What an optimal T2′ certificate looks like

Example 1: the molecule CH₄B₂ (SMILES BB=C), in 6-31G*

The molecule CH₄B₂ (SMILES BB=C, with its heavy atoms numbered from the left). Its nuclei are fixed at these points, in Å:
B1 0 0 1.581
B2 0 0 0.005
C 0 0 −1.393
H4 0 −0.989 2.218
H5 0 0.989 2.218
H6 0 0.892 −2.004
H7 0 −0.892 −2.004
We keep 14 electrons in 47 localized RHF/6-31G* orbitals, and freeze 6 core electrons. Filled in Hartree–Fock: 1 = σ(B1–B2), 2 = σ(B1–H4), 3 = σ(B1–H5), 4 = σ(B2–C), 5 = πx(B2–C), 6 = σ(C–H6), 7 = σ(C–H7). Empty: 8 = px(B1), 9 = σ*(B1–B2), 10 = σ*(B1–H4), 11 = σ*(B1–H5), 12 = py(B2), 13 = σ*(B2–C), 14 = πx*(B2–C), 15 = σ*(C–H6), 16 = σ*(C–H7). Outer (empty, and beyond the valence shells): 17–25 = s, px, py, pz, dxy, dyz, dz², dxz, dx²−y² on B1; 26–34 = s, px, py, pz, dxy, dyz, dz², dxz, dx²−y² on B2; 35–43 = s, px, py, pz, dxy, dyz, dz², dxz, dx²−y² on C; 44 = s on H4; 45 = s on H5; 46 = s on H6; 47 = s on H7.

H is the Hamiltonian in these orbitals, defined by its integrals rounded to doubles, and E₀ is its lowest singlet energy, in this finite basis and not the continuum. Energies are in millihartree, measured from the Hartree–Fock energy, rounded to −89.47125 hartree. Hartree–Fock means the solution that our iterations reach, which need not be the lowest. Bounds are proved, rounding errors included, and other numbers are only computed. The bounds are rounded outwards, and the windows between them come from the printed numbers. A solve can stop short of its optimum, usually by under 0.1 millihartree, so two solves of the same program can differ slightly.

A lower bound L comes from a semidefinite program that writes H − L as a sum of squares, plus terms that vanish at this electron number and spin. The P, Q and G conditions supply the squares O†O in which O is a sum of terms a_p a_q (P), of terms a†_p a†_q (Q), or of terms a†_p a_q and a constant (G). The T2′ condition supplies (C + u)†(C + u) + (C + v)(C + v)†, whose three-body parts cancel. Here C is a sum of cubic terms a†_p a_q a_r, and u and v are sums of single annihilators. We use the doublet part of T2′, in which C has spin ½ and is a sum of terms E_pq a_r, where E_pq = a†_p↑ a_q↑ + a†_p↓ a_q↓. The dual program minimizes the energy over one- and two-electron density matrices that give the vanishing terms a zero mean and no allowed square a negative one. No real state need have these relaxed density matrices. A square's mean is a quadratic form in its coefficients, so each condition says that this form's matrix has no negative eigenvalue. To write it, we normal-order the terms with respect to Hartree–Fock, and count distinct products of spin-orbital operators as orthonormal.

An upper bound comes from a trial state, for which we try two or more choices of orbitals and starting point, suggested by a rough solve with T2′, and keep the most promising. Apart from the bound, we compute the state's second-order perturbation correction, from a random sample of its terms if there are too many to sum. After the rough solve, each solve starts near the trial state's density matrices or from an earlier solution, so a relaxed value that hardly affects the lower bound can stay too close to the trial state's.

A selected-CI trial state of about 1 million determinants in localized orbitals gives E₀ ≤ −308.9, and second-order perturbation theory would lower its energy by 9.2. P, Q and G give E₀ ≥ −403.0, so the window between the bounds is 94.1 wide. Adding T2′ gives E₀ ≥ −321.6, a window of 12.7.

Where the energy is. The pair energy of two occupied orbitals is the mean of the terms of H that move an electron from each into the empty orbitals.
pair (a selection) | in the trial state | relaxed, with P, Q and G | relaxed, with T2′ too
1,1: σ(B1–B2), σ(B1–B2) | −23.0 | −32.0 | −24.1
1,4: σ(B1–B2), σ(B2–C) | −5.0 | −7.5 | −5.5
1,5: σ(B1–B2), πx(B2–C) | −12.8 | −16.7 | −13.8
2,2: σ(B1–H4), σ(B1–H4) | −21.8 | −27.3 | −22.6
2,3: σ(B1–H4), σ(B1–H5) | −8.2 | −11.0 | −9.3
4,4: σ(B2–C), σ(B2–C) | −18.7 | −28.5 | −19.7
4,5: σ(B2–C), πx(B2–C) | −25.0 | −30.2 | −26.1
4,6: σ(B2–C), σ(C–H6) | −9.4 | −12.2 | −10.3
5,5: πx(B2–C), πx(B2–C) | −27.0 | −30.6 | −27.6
5,7: πx(B2–C), σ(C–H7) | −13.8 | −17.9 | −14.8
6,7: σ(C–H6), σ(C–H7) | −10.7 | −13.9 | −11.7
7,7: σ(C–H7), σ(C–H7) | −22.1 | −29.5 | −22.9

Where the slack is. The certificate isn't unique, since a conserved quantity such as N̂ times an annihilator can be moved between C and u and v. We move all of those out of C, which makes its coefficients traceless. A block's weight is the sum of its squared coefficients, its rank counts its orthogonal squares that weigh over 1 millihartree, and its slack is the mean of its squares in the trial state. The slacks add up to the window, apart from rounding. A spin multiplet of squares counts once in the rank, and in full in the weight. With T2′, the ranks can depend on how many squares our solver starts with, and need not be what the optimum requires. With P, Q and G alone:
block | rank | weight | slack
singlet P | 814 | 70000 | 16.08
triplet P | 695 | 140000 | 14.15
singlet Q | 10 | 1000 | 3.97
triplet Q | 0 | under 1 | 0.00
singlet G | 260 | 64000 | 44.25
triplet G | 158 | 33000 | 15.55
With T2′:
block | rank | weight | slack
singlet P | 262 | 20000 | 0.33
triplet P | 219 | 16000 | 0.04
singlet Q | 1 | 7.8 | 0.00
triplet Q | 0 | under 1 | 0.00
singlet G | 23 | 3900 | 1.16
triplet G | 4 | 34 | 0.00
T2′ | 55 | 100000 | 11.06

Dressed annihilators. The Hartree–Fock state is annihilated by a_s if s is empty and by a†_s if s is filled. So call a_s the leading term of s, in u if s is empty and in v if it is filled. Let Z be the Gram matrix of the T2′ squares' coefficients, shared equally between the two spins, and let W be its block on the leading terms. Column s of Z W⁻¹ defines a square τ_s with the coefficient 1 on the leading term of s and 0 on the other leading terms. With no repulsion, W could be f − μ on the empty orbitals and μ − f on the filled ones, for the Fock matrix f and a Fermi level μ. The table compares them, for the valence orbitals and one outer orbital of each type. It then gives, in thousandths, the trial state's mean of the leading term's square alone (n_s or 1 − n_s, for one spin), its mean of τ_s, and the mean of τ_s at the relaxed density matrices of P, Q and G, where a negative value is a violation. We start the solver with each W_ss near |f_ss − μ|. We stop it once the bound has settled, so a W_ss that hardly affects the bound can still be well off its optimal value.
orbital (a selection) | f_ss | W_ss | leading term alone | τ_s | τ_s, relaxed
1 σ(B1–B2) | −603 | 258 | 21.7 | 1.27 | −14.2
2 σ(B1–H4) | −563 | 257 | 16.6 | 0.95 | −7.4
3 σ(B1–H5) | −563 | 257 | 16.6 | 0.96 | −7.4
4 σ(B2–C) | −738 | 370 | 17.6 | 0.93 | −13.2
5 πx(B2–C) | −326 | 73 | 60.9 | 2.81 | 4.6
6 σ(C–H6) | −668 | 354 | 17.3 | 0.81 | −9.9
7 σ(C–H7) | −668 | 354 | 17.3 | 0.81 | −9.9
8 px(B1) | 162 | 81 | 16.7 | 2.70 | −13.6
9 σ*(B1–B2) | 782 | 627 | 7.5 | 0.33 | −3.9
10 σ*(B1–H4) | 690 | 561 | 8.7 | 0.28 | −2.4
11 σ*(B1–H5) | 690 | 561 | 8.7 | 0.28 | −2.4
12 py(B2) | 235 | 127 | 11.6 | 1.44 | −6.0
13 σ*(B2–C) | 881 | 704 | 10.1 | 0.36 | −4.6
14 πx*(B2–C) | 292 | 187 | 41.4 | 1.29 | −13.3
15 σ*(C–H6) | 668 | 525 | 10.6 | 0.33 | −2.3
16 σ*(C–H7) | 668 | 525 | 10.6 | 0.33 | −2.3
17 outer s(B1) | 838 | 746 | 1.2 | 0.11 | −0.2
18 outer px(B1) | 653 | 561 | 0.4 | 0.08 | −0.1
21 outer dxy(B1) | 1505 | 1368 | 1.2 | 0.06 | −0.6
35 outer s(C) | 1527 | 1371 | 0.9 | 0.08 | −0.3
36 outer px(C) | 844 | 706 | 2.8 | 0.15 | −0.6
39 outer dxy(C) | 1989 | 1809 | 1.6 | 0.08 | −1.0
44 outer s(H4) | 968 | 837 | 1.5 | 0.08 | 0.1

Off the diagonal:
orbitals (a selection) | f_st | W_st
4,7 (occupied) | −117 | 100
6,7 (occupied) | −102 | 86
1,3 (occupied) | −74 | 64
2,3 (occupied) | −65 | 57
33,42 (empty) | 451 | 425
10,44 (empty) | 420 | 340
32,41 (empty) | −381 | −372
31,40 (empty) | 370 | 357

Double excitations. If the state has the amplitude t on the excitation i↑ j↓ → a↑ b↓, then to first order τ_a needs the term −t E_bj a_i and τ_i the term t E_jb a_a, in order to vanish on it. First-order perturbation theory with the diagonal of f gives t = −(ai|bj)/Δ, where Δ = f_aa + f_bb − f_ii − f_jj. The trial state's counterpart is ⟨a†_a↑ a†_b↓ a_j↓ a_i↑⟩.
i,j → a,b (a selection) | (ai|bj) | Δ | first-order t | trial state | coefficient in τ_a | in τ_i
1,1 → 8,8: σ(B1–B2), σ(B1–B2) → px(B1), px(B1) | 27 | 1530 | −0.018 | −0.022 | 0.025 | −0.026
1,1 → 9,9: σ(B1–B2), σ(B1–B2) → σ*(B1–B2), σ*(B1–B2) | 111 | 2770 | −0.040 | −0.048 | 0.052 | −0.037
1,1 → 12,12: σ(B1–B2), σ(B1–B2) → py(B2), py(B2) | 39 | 1676 | −0.023 | −0.035 | 0.041 | −0.038
1,1 → 14,14: σ(B1–B2), σ(B1–B2) → πx*(B2–C), πx*(B2–C) | 29 | 1790 | −0.016 | −0.020 | 0.017 | −0.034
1,4 → 12,12: σ(B1–B2), σ(B2–C) → py(B2), py(B2) | 22 | 1811 | −0.012 | −0.018 | 0.020 | −0.016
2,2 → 10,10: σ(B1–H4), σ(B1–H4) → σ*(B1–H4), σ*(B1–H4) | 140 | 2506 | −0.056 | −0.076 | 0.073 | −0.057
2,2 → 44,44: σ(B1–H4), σ(B1–H4) → outer s(H4), outer s(H4) | 71 | 3062 | −0.023 | −0.028 | 0.030 | −0.019
3,3 → 8,8: σ(B1–H5), σ(B1–H5) → px(B1), px(B1) | 31 | 1450 | −0.021 | −0.024 | 0.012 | −0.030
4,4 → 12,12: σ(B2–C), σ(B2–C) → py(B2), py(B2) | 31 | 1946 | −0.016 | −0.021 | 0.024 | −0.024
4,4 → 13,13: σ(B2–C), σ(B2–C) → σ*(B2–C), σ*(B2–C) | 126 | 3238 | −0.039 | −0.044 | 0.046 | −0.036
4,5 → 13,14: σ(B2–C), πx(B2–C) → σ*(B2–C), πx*(B2–C) | 91 | 2237 | −0.041 | −0.044 | 0.051 | −0.038
4,6 → 13,15: σ(B2–C), σ(C–H6) → σ*(B2–C), σ*(C–H6) | −42 | 2955 | 0.014 | 0.014 | −0.015 | 0.009
5,1 → 8,9: πx(B2–C), σ(B1–B2) → px(B1), σ*(B1–B2) | 30 | 1873 | −0.016 | −0.022 | 0.030 | −0.023
5,1 → 8,13: πx(B2–C), σ(B1–B2) → px(B1), σ*(B2–C) | −12 | 1972 | 0.006 | 0.014 | −0.010 | 0.008
5,4 → 13,14: πx(B2–C), σ(B2–C) → σ*(B2–C), πx*(B2–C) | 23 | 2237 | −0.010 | −0.020 | 0.018 | −0.018
5,5 → 8,8: πx(B2–C), πx(B2–C) → px(B1), px(B1) | 26 | 976 | −0.027 | −0.046 | 0.095 | −0.049
5,5 → 8,14: πx(B2–C), πx(B2–C) → px(B1), πx*(B2–C) | 18 | 1106 | −0.016 | −0.061 | 0.097 | −0.064
5,5 → 14,14: πx(B2–C), πx(B2–C) → πx*(B2–C), πx*(B2–C) | 117 | 1236 | −0.095 | −0.153 | 0.185 | −0.138
5,5 → 36,36: πx(B2–C), πx(B2–C) → outer px(C), outer px(C) | 46 | 2340 | −0.020 | −0.015 | 0.023 | −0.009
6,5 → 12,14: σ(C–H6), πx(B2–C) → py(B2), πx*(B2–C) | 26 | 1521 | −0.017 | −0.019 | 0.026 | −0.024
6,5 → 14,15: σ(C–H6), πx(B2–C) → πx*(B2–C), σ*(C–H6) | −14 | 1954 | 0.007 | 0.015 | −0.017 | 0.009
6,7 → 15,16: σ(C–H6), σ(C–H7) → σ*(C–H6), σ*(C–H7) | 41 | 2672 | −0.015 | −0.016 | 0.017 | −0.010
7,7 → 16,16: σ(C–H7), σ(C–H7) → σ*(C–H7), σ*(C–H7) | 156 | 2672 | −0.058 | −0.077 | 0.075 | −0.059
7,7 → 47,47: σ(C–H7), σ(C–H7) → outer s(H7), outer s(H7) | 69 | 3236 | −0.021 | −0.024 | 0.025 | −0.018

Other terms. These are the largest coefficients of E_pq a_r in some of the τ_s. Before each we give the integral (sr|pq), to which its product with a†_s contributes.

τ_1, led by σ(B1–B2):
p,q,r | (sr|pq) | coefficient
9,9,1: σ*(B1–B2), σ*(B1–B2), σ(B1–B2) | 565 | −0.16
1,1,1: σ(B1–B2), σ(B1–B2), σ(B1–B2) | 620 | −0.11
12,31,1: py(B2), outer dyz(B2), σ(B1–B2) | 78 | −0.10
9,23,1: σ*(B1–B2), outer dz²(B1), σ(B1–B2) | 86 | −0.10
34,12,12: outer dx²−y²(B2), py(B2), py(B2) | −45 | 0.10
14,33,1: πx*(B2–C), outer dxz(B2), σ(B1–B2) | 77 | −0.09
9,32,1: σ*(B1–B2), outer dz²(B2), σ(B1–B2) | −64 | 0.09
30,12,14: outer dxy(B2), py(B2), πx*(B2–C) | 38 | −0.09

τ_6, led by σ(C–H6):
p,q,r | (sr|pq) | coefficient
46,46,6: outer s(H6), outer s(H6), σ(C–H6) | 488 | −0.24
15,15,6: σ*(C–H6), σ*(C–H6), σ(C–H6) | 640 | −0.23
46,46,15: outer s(H6), outer s(H6), σ*(C–H6) | −113 | 0.19
46,15,46: outer s(H6), σ*(C–H6), outer s(H6) | −74 | 0.17
46,15,15: outer s(H6), σ*(C–H6), σ*(C–H6) | −36 | 0.16
6,6,6: σ(C–H6), σ(C–H6), σ(C–H6) | 682 | −0.15
15,40,6: σ*(C–H6), outer dyz(C), σ(C–H6) | −59 | 0.13
15,6,15: σ*(C–H6), σ(C–H6), σ*(C–H6) | 156 | −0.10

How the squares rebuild H. The term a†_s↑ a†_p↓ a_q↓ a_r↑ has the coefficient (sr|pq) in H. The T2′ squares supply it through products of a cubic term with a single operator from u or v, which can carry any of the four indices, and through products of two cubic terms. Up to rounding, the parts in each row add up to the integral.
integral (a selection) | value | single s | single r | single p | single q | two cubic terms | P | Q and G
(1,5|1,33) | 26 | 3 | 0 | 3 | 17 | 1 | 1 | 1
(3,11|3,11) | 140 | 15 | 43 | 15 | 43 | 1 | 18 | 6
(3,45|11,45) | −74 | −13 | −23 | 0 | −23 | 0 | −15 | −1
(4,5|4,5) | 62 | 23 | 3 | 23 | 3 | 6 | 1 | 3
(4,5|13,42) | −37 | −17 | −2 | −2 | −11 | −4 | 0 | −1
(4,5|14,34) | 28 | 9 | 1 | 0 | 12 | 2 | 1 | 2
(5,14|36,14) | −62 | −9 | −3 | −10 | −4 | −25 | −1 | −11
(7,16|7,16) | 156 | 21 | 42 | 21 | 42 | 3 | 15 | 12
(11,45|11,45) | 86 | 1 | 10 | 1 | 10 | −4 | 69 | −1
(15,46|15,46) | 90 | −3 | 6 | −3 | 6 | −5 | 88 | 0

Example 2: germene with its H3–C–Ge–H5 dihedral at 85°, in 6-31G*

The definitions and methods carry over from above, with every symbol now referring to this example.

Germene (CH₄Ge, SMILES C=[GeH2]), turned about its C–Ge bond so that the dihedral H3–C–Ge–H5 is 85° (from 32°). Its nuclei are fixed at these points, in Å:
C 0.091 −0.002 −1.465
Ge −0.026 −0.016 0.329
H3 −0.433 −0.749 −2.041
H4 0.239 0.932 −1.984
H5 0.873 −0.872 1.178
H6 −0.395 1.214 1.111
We keep 12 electrons in 39 localized RHF/6-31G* orbitals, and freeze 30 core electrons. Filled in Hartree–Fock: 1 = σ(C–Ge), 2 = π(C–Ge), 3 = σ(C–H3), 4 = σ(C–H4), 5 = σ(Ge–H5), 6 = σ(Ge–H6). Empty: 7 = σ*(C–Ge), 8 = π*(C–Ge), 9 = σ*(C–H3), 10 = σ*(C–H4), 11 = σ*(Ge–H5), 12 = σ*(Ge–H6). Outer (empty, and beyond the valence shells): 13–21 = s, px, py, pz, dxy, dyz, dz², dxz, dx²−y² on C; 22–35 = s, px, py, pz, dxy, dyz, dz², dxz, dx²−y², dxy′, dyz′, dz²′, dxz′, dx²−y²′ on Ge; 36 = s on H3; 37 = s on H4; 38 = s on H5; 39 = s on H6.

Energies are in millihartree, measured from the Hartree–Fock energy, rounded to −2115.14713 hartree.

A selected-CI trial state of about 1.2 million determinants in localized orbitals gives E₀ ≤ −256.7, and second-order perturbation theory would lower its energy by 3.9. P, Q and G give E₀ ≥ −333.4, so the window between the bounds is 76.7 wide. Adding T2′ gives E₀ ≥ −265.4, a window of 8.7.

Where the energy is.
pair (a selection) | in the trial state | relaxed, with P, Q and G | relaxed, with T2′ too
1,1: σ(C–Ge), σ(C–Ge) | −16.8 | −25.5 | −17.5
1,2: σ(C–Ge), π(C–Ge) | −23.6 | −29.2 | −24.4
1,3: σ(C–Ge), σ(C–H3) | −9.7 | −12.1 | −10.3
2,2: π(C–Ge), π(C–Ge) | −32.9 | −36.7 | −33.4
2,3: π(C–Ge), σ(C–H3) | −13.1 | −16.7 | −13.7
2,4: π(C–Ge), σ(C–H4) | −12.6 | −16.0 | −13.2
3,3: σ(C–H3), σ(C–H3) | −22.2 | −29.5 | −22.8
3,4: σ(C–H3), σ(C–H4) | −9.9 | −12.6 | −10.6
6,6: σ(Ge–H6), σ(Ge–H6) | −18.8 | −24.4 | −19.6

Where the slack is. With P, Q and G alone:
block | rank | weight | slack
singlet P | 567 | 67000 | 13.19
triplet P | 443 | 110000 | 9.90
singlet Q | 11 | 900 | 3.21
triplet Q | 0 | under 1 | 0.00
singlet G | 280 | 58000 | 37.14
triplet G | 197 | 35000 | 13.18
With T2′:
block | rank | weight | slack
singlet P | 159 | 12000 | 0.20
triplet P | 141 | 9800 | 0.02
singlet Q | 1 | 28 | 0.01
triplet Q | 0 | under 1 | 0.00
singlet G | 34 | 2600 | 0.75
triplet G | 25 | 220 | 0.00
T2′ | 43 | 94000 | 7.63

Dressed annihilators.
orbital (a selection) | f_ss | W_ss | leading term alone | τ_s | τ_s, relaxed
1 σ(C–Ge) | −662 | 333 | 22.4 | 1.03 | −16.4
2 π(C–Ge) | −296 | 68 | 108.8 | 2.71 | 2.8
3 σ(C–H3) | −664 | 353 | 17.2 | 0.70 | −8.8
4 σ(C–H4) | −673 | 360 | 16.9 | 0.67 | −8.0
5 σ(Ge–H5) | −572 | 291 | 19.2 | 0.87 | −9.6
6 σ(Ge–H6) | −551 | 273 | 18.9 | 0.90 | −7.3
7 σ*(C–Ge) | 434 | 317 | 15.8 | 0.53 | −6.1
8 π*(C–Ge) | 102 | 49 | 98.2 | 2.92 | −11.4
9 σ*(C–H3) | 662 | 512 | 11.6 | 0.30 | −2.5
10 σ*(C–H4) | 664 | 514 | 11.5 | 0.29 | −2.5
11 σ*(Ge–H5) | 415 | 328 | 14.8 | 0.51 | −5.4
12 σ*(Ge–H6) | 439 | 351 | 11.9 | 0.42 | −4.9
13 outer s(C) | 1219 | 1071 | 1.2 | 0.08 | −0.4
14 outer px(C) | 886 | 725 | 3.4 | 0.13 | −0.8
17 outer dxy(C) | 2127 | 1910 | 1.6 | 0.07 | −0.9
22 outer s(Ge) | 268 | 260 | 1.6 | 0.17 | −0.3
23 outer px(Ge) | 299 | 282 | 2.1 | 0.16 | 0.1
26 outer dxy(Ge) | 1903 | 1731 | 1.5 | 0.13 | −0.8
36 outer s(H3) | 971 | 835 | 1.4 | 0.08 | 0.1

Off the diagonal:
orbitals (a selection) | f_st | W_st
1,4 (occupied) | −122 | 101
1,3 (occupied) | −119 | 99
3,4 (occupied) | −106 | 91
5,6 (occupied) | −81 | 70
30,35 (empty) | −1499 | −1434
26,31 (empty) | −1475 | −1412
29,34 (empty) | −1422 | −1363
27,32 (empty) | −1349 | −1296

Double excitations.
i,j → a,b (a selection) | (ai|bj) | Δ | first-order t | trial state | coefficient in τ_a | in τ_i
1,1 → 7,7: σ(C–Ge), σ(C–Ge) → σ*(C–Ge), σ*(C–Ge) | 101 | 2192 | −0.046 | −0.056 | 0.058 | −0.051
1,2 → 7,8: σ(C–Ge), π(C–Ge) → σ*(C–Ge), π*(C–Ge) | 73 | 1494 | −0.049 | −0.049 | 0.062 | −0.057
1,3 → 7,9: σ(C–Ge), σ(C–H3) → σ*(C–Ge), σ*(C–H3) | 42 | 2422 | −0.017 | −0.017 | 0.018 | −0.013
1,4 → 7,10: σ(C–Ge), σ(C–H4) → σ*(C–Ge), σ*(C–H4) | 43 | 2433 | −0.018 | −0.018 | 0.019 | −0.014
2,1 → 7,8: π(C–Ge), σ(C–Ge) → σ*(C–Ge), π*(C–Ge) | 15 | 1494 | −0.010 | −0.025 | 0.019 | −0.021
2,1 → 8,11: π(C–Ge), σ(C–Ge) → π*(C–Ge), σ*(Ge–H5) | −19 | 1475 | 0.013 | 0.015 | −0.029 | 0.022
2,2 → 7,7: π(C–Ge), π(C–Ge) → σ*(C–Ge), σ*(C–Ge) | 21 | 1460 | −0.014 | −0.017 | 0.028 | −0.013
2,2 → 8,8: π(C–Ge), π(C–Ge) → π*(C–Ge), π*(C–Ge) | 107 | 796 | −0.134 | −0.254 | 0.318 | −0.239
2,2 → 8,9: π(C–Ge), π(C–Ge) → π*(C–Ge), σ*(C–H3) | 4 | 1356 | −0.003 | −0.019 | 0.023 | −0.024
2,3 → 8,9: π(C–Ge), σ(C–H3) → π*(C–Ge), σ*(C–H3) | 42 | 1724 | −0.024 | −0.023 | 0.029 | −0.022
2,4 → 8,10: π(C–Ge), σ(C–H4) → π*(C–Ge), σ*(C–H4) | 40 | 1735 | −0.023 | −0.022 | 0.028 | −0.020
2,6 → 8,8: π(C–Ge), σ(Ge–H6) → π*(C–Ge), π*(C–Ge) | −1 | 1051 | 0.001 | −0.023 | 0.035 | −0.021
3,2 → 8,9: σ(C–H3), π(C–Ge) → π*(C–Ge), σ*(C–H3) | 11 | 1724 | −0.006 | −0.017 | 0.018 | −0.011
3,3 → 9,9: σ(C–H3), σ(C–H3) → σ*(C–H3), σ*(C–H3) | 155 | 2652 | −0.058 | −0.077 | 0.073 | −0.061
4,2 → 8,10: σ(C–H4), π(C–Ge) → π*(C–Ge), σ*(C–H4) | 13 | 1735 | −0.007 | −0.019 | 0.021 | −0.013
4,4 → 10,10: σ(C–H4), σ(C–H4) → σ*(C–H4), σ*(C–H4) | 155 | 2674 | −0.058 | −0.077 | 0.073 | −0.060
4,4 → 37,37: σ(C–H4), σ(C–H4) → outer s(H4), outer s(H4) | 70 | 3296 | −0.021 | −0.024 | 0.025 | −0.018
5,2 → 8,11: σ(Ge–H5), π(C–Ge) → π*(C–Ge), σ*(Ge–H5) | −8 | 1385 | 0.006 | 0.017 | −0.023 | 0.013
5,5 → 8,11: σ(Ge–H5), σ(Ge–H5) → π*(C–Ge), σ*(Ge–H5) | 14 | 1661 | −0.008 | −0.017 | 0.012 | −0.021
5,5 → 11,11: σ(Ge–H5), σ(Ge–H5) → σ*(Ge–H5), σ*(Ge–H5) | 119 | 1974 | −0.060 | −0.088 | 0.078 | −0.075
5,5 → 38,38: σ(Ge–H5), σ(Ge–H5) → outer s(H5), outer s(H5) | 70 | 3184 | −0.022 | −0.024 | 0.024 | −0.015
6,6 → 7,12: σ(Ge–H6), σ(Ge–H6) → σ*(C–Ge), σ*(Ge–H6) | −20 | 1975 | 0.010 | 0.018 | −0.016 | 0.018
6,6 → 12,12: σ(Ge–H6), σ(Ge–H6) → σ*(Ge–H6), σ*(Ge–H6) | 112 | 1980 | −0.057 | −0.081 | 0.073 | −0.066
6,6 → 39,39: σ(Ge–H6), σ(Ge–H6) → outer s(H6), outer s(H6) | 73 | 3164 | −0.023 | −0.025 | 0.026 | −0.013

Other terms.

τ_2, led by π(C–Ge):
p,q,r | (sr|pq) | coefficient
14,14,8: outer px(C), outer px(C), π*(C–Ge) | 116 | −0.32
17,17,8: outer dxy(C), outer dxy(C), π*(C–Ge) | 166 | −0.31
21,21,8: outer dx²−y²(C), outer dx²−y²(C), π*(C–Ge) | 166 | −0.31
20,20,8: outer dxz(C), outer dxz(C), π*(C–Ge) | 161 | −0.26
14,8,14: outer px(C), π*(C–Ge), outer px(C) | 42 | −0.24
2,8,8: π(C–Ge), π*(C–Ge), π*(C–Ge) | 107 | −0.24
30,30,8: outer dx²−y²(Ge), outer dx²−y²(Ge), π*(C–Ge) | −69 | 0.22
4,4,8: σ(C–H4), σ(C–H4), π*(C–Ge) | 130 | −0.21

τ_3, led by σ(C–H3):
p,q,r | (sr|pq) | coefficient
36,36,3: outer s(H3), outer s(H3), σ(C–H3) | 488 | −0.23
9,9,3: σ*(C–H3), σ*(C–H3), σ(C–H3) | 640 | −0.21
36,36,9: outer s(H3), outer s(H3), σ*(C–H3) | −114 | 0.19
36,9,36: outer s(H3), σ*(C–H3), outer s(H3) | −75 | 0.17
36,9,9: outer s(H3), σ*(C–H3), σ*(C–H3) | −37 | 0.15
3,3,3: σ(C–H3), σ(C–H3), σ(C–H3) | 688 | −0.14
9,18,3: σ*(C–H3), outer dyz(C), σ(C–H3) | 54 | −0.11
36,3,36: outer s(H3), σ(C–H3), outer s(H3) | 69 | −0.10

τ_6, led by σ(Ge–H6):
p,q,r | (sr|pq) | coefficient
39,39,6: outer s(H6), outer s(H6), σ(Ge–H6) | 479 | −0.31
39,39,12: outer s(H6), outer s(H6), σ*(Ge–H6) | −136 | 0.21
12,12,6: σ*(Ge–H6), σ*(Ge–H6), σ(Ge–H6) | 479 | −0.20
6,6,6: σ(Ge–H6), σ(Ge–H6), σ(Ge–H6) | 566 | −0.17
39,12,39: outer s(H6), σ*(Ge–H6), outer s(H6) | −70 | 0.16
39,12,12: outer s(H6), σ*(Ge–H6), σ*(Ge–H6) | −66 | 0.14
12,39,6: σ*(Ge–H6), outer s(H6), σ(Ge–H6) | 115 | −0.12
39,6,39: outer s(H6), σ(Ge–H6), outer s(H6) | 73 | −0.12

τ_8, led by π*(C–Ge):
p,q,r | (sr|pq) | coefficient
21,21,2: outer dx²−y²(C), outer dx²−y²(C), π(C–Ge) | 166 | 0.33
17,17,2: outer dxy(C), outer dxy(C), π(C–Ge) | 166 | 0.33
8,2,2: π*(C–Ge), π(C–Ge), π(C–Ge) | 107 | 0.32
14,14,2: outer px(C), outer px(C), π(C–Ge) | 116 | 0.30
20,20,2: outer dxz(C), outer dxz(C), π(C–Ge) | 161 | 0.28
30,30,2: outer dx²−y²(Ge), outer dx²−y²(Ge), π(C–Ge) | −69 | −0.26
35,35,2: outer dx²−y²′(Ge), outer dx²−y²′(Ge), π(C–Ge) | −57 | −0.25
38,38,5: outer s(H5), outer s(H5), σ(Ge–H5) | −21 | −0.25

How the squares rebuild H.
integral (a selection) | value | single s | single r | single p | single q | two cubic terms | P | Q and G
(1,2|1,2) | 54 | 20 | 2 | 20 | 2 | 7 | 1 | 3
(1,2|7,20) | 32 | 12 | 1 | 1 | 12 | 3 | 0 | 1
(1,2|8,2) | 27 | 7 | 3 | 3 | 3 | 9 | 0 | 2
(1,2|8,21) | 25 | 6 | 1 | 0 | 13 | 3 | 0 | 2
(3,9|3,9) | 155 | 22 | 41 | 22 | 41 | 3 | 15 | 12
(4,37|10,37) | −75 | −12 | −23 | 1 | −25 | 0 | −14 | −2
(5,11|5,11) | 119 | 21 | 28 | 21 | 28 | −1 | 17 | 4
(5,38|11,38) | −71 | −10 | −28 | −1 | −24 | 0 | −8 | 0
(27,32|27,32) | 108 | 3 | 43 | 3 | 43 | 7 | 9 | 0
(29,34|29,34) | 107 | 2 | 43 | 2 | 43 | 7 | 9 | 0